Frustrating spins 2 on a centred tetrahedron

All 5 sites have spin s = 2. H = Σ J Sᵢ·Sⱼ over 10 bonds:
J = 2 on 2–3, 3–4
J = 1 on 1–3, 3–5
J = x on 1–2, 1–4, 1–5, 2–4, 2–5, 4–5
As x rises from 0, bound the first point x* at which the ground state's total spin changes.

Bounds are rounded outwards (lower ones down, upper ones up), and the intercepts and slopes of the states' lines are rounded up. Percentages come from the printed bounds.

Write H = A + xB. For x ≤ 0, Lieb–Mattis applies to the sublattices {1,2,4,5} and {3}, of spins 4×2 = 8 and 2, so S = 6. Let E be the lowest energy with S = 6, and F that of the other 10 sectors. Certified diagonalization (<0.1 s) gives, at x = 0:
S | multiplets | energy ≥ | slope ⟨B⟩ ≤
2 | 65 | −20.001 | −1.999
3 | 70 | −21.749 | 2.907
4 | 64 | −23.559 | 8.854
5 | 51 | −25.410 | 15.822
6 | 35 | −27.289 | 23.802
7 | 20 | −16.991 | 23.670
8 | 10 | −5.049 | 23.643
9 | 4 | 8.596 | 23.749
The 3 sectors left out have energy ≥ −18.001.

Split B into solvable pieces, with S(…) summing spins:
  0.5 S(1,2,4,5)² ≥ 0
Subtract the squares' s(s+1) terms, 2×6 = 12. So B ≥ −12. By Weyl, F ≥ −25.41 − 12x while E's state at x = 0 gives E ≤ −27.288 + 23.802x, so x* ≥ 1.878/35.802 ≥ 0.0524.

E and F are concave, so they lie above their chords and below their states' lines ⟨A⟩ + x⟨B⟩. The spin holds while one of E's lines is under F's chords, and has changed once one of F's lines is under E's chords. A coarse scan first finds the spin changed at x = 0.5, so start there.
x = 0.5: E ≥ −15.442 with line −27.203 + 23.524x, and F ≥ −21.001 (S = 1) with line −17.999 − 5.999x.
  −27.288 + 23.802x minus F's chord is −1.878 at 0 and 5.614 at 0.5, so x* ≥ 0.5×1.878/7.492 ≥ 0.12.
  S = 5's line from x = 0, −25.409 + 15.822x, minus E's chord is 1.88 at 0 and −2.056 at 0.5, so x* ≤ 0.5×1.88/3.936 ≤ 0.24.
x = 0.2: E ≥ −22.535 with line −27.28 + 23.732x, and F ≥ −22.251 (S = 5) with line −25.402 + 15.76x.
  [0, 0.2] is safe: at worst, at 0.2, −22.533 < −22.251.
  −27.28 + 23.732x minus F's chord is −0.2826 at 0.2 and 5.587 at 0.5, so x* ≥ 0.2 + 0.3×0.2826/5.8696 ≥ 0.214.
  −25.402 + 15.76x minus E's chord is 0.285 at 0.2 and −2.08 at 0.5, so x* ≤ 0.2 + 0.3×0.285/2.365 ≤ 0.237.
x = 0.25: E ≥ −21.3484 with line −27.2752 + 23.7076x, and F ≥ −21.4634 (S = 5) with line −25.3982 + 15.7396x.
  −27.2752 + 23.7076x minus F's chord is −0.28268 at 0.2 and 0.1151 at 0.25, so x* ≥ 0.2 + 0.05×0.28268/0.39778 ≥ 0.2355.
  −25.3982 + 15.7396x minus E's chord is 0.28472 at 0.2 and −0.1149 at 0.25, so x* ≤ 0.2 + 0.05×0.28472/0.39962 ≤ 0.2357.

So 0.2355 ≤ x* ≤ 0.2357. The width is 0.085% of the lower end, and Weyl's bound reached 22% of that end. To first order in x, S = 5 would cross at (−25.41 + 27.289)/(23.802 − 15.822) ≈ 0.235. Classical spins start to cant near 0.250. Further diagonalization finds a ground state with S = 5 at x = 0.237; S = 1 or 2 (tied to rounding) at x = 0.5; S = 0 at x = 1 and 1.5; S = 0 or 1 (tied to rounding) at x = 2; S = 1 at x = 3 and 5; S = 2 at x = 10.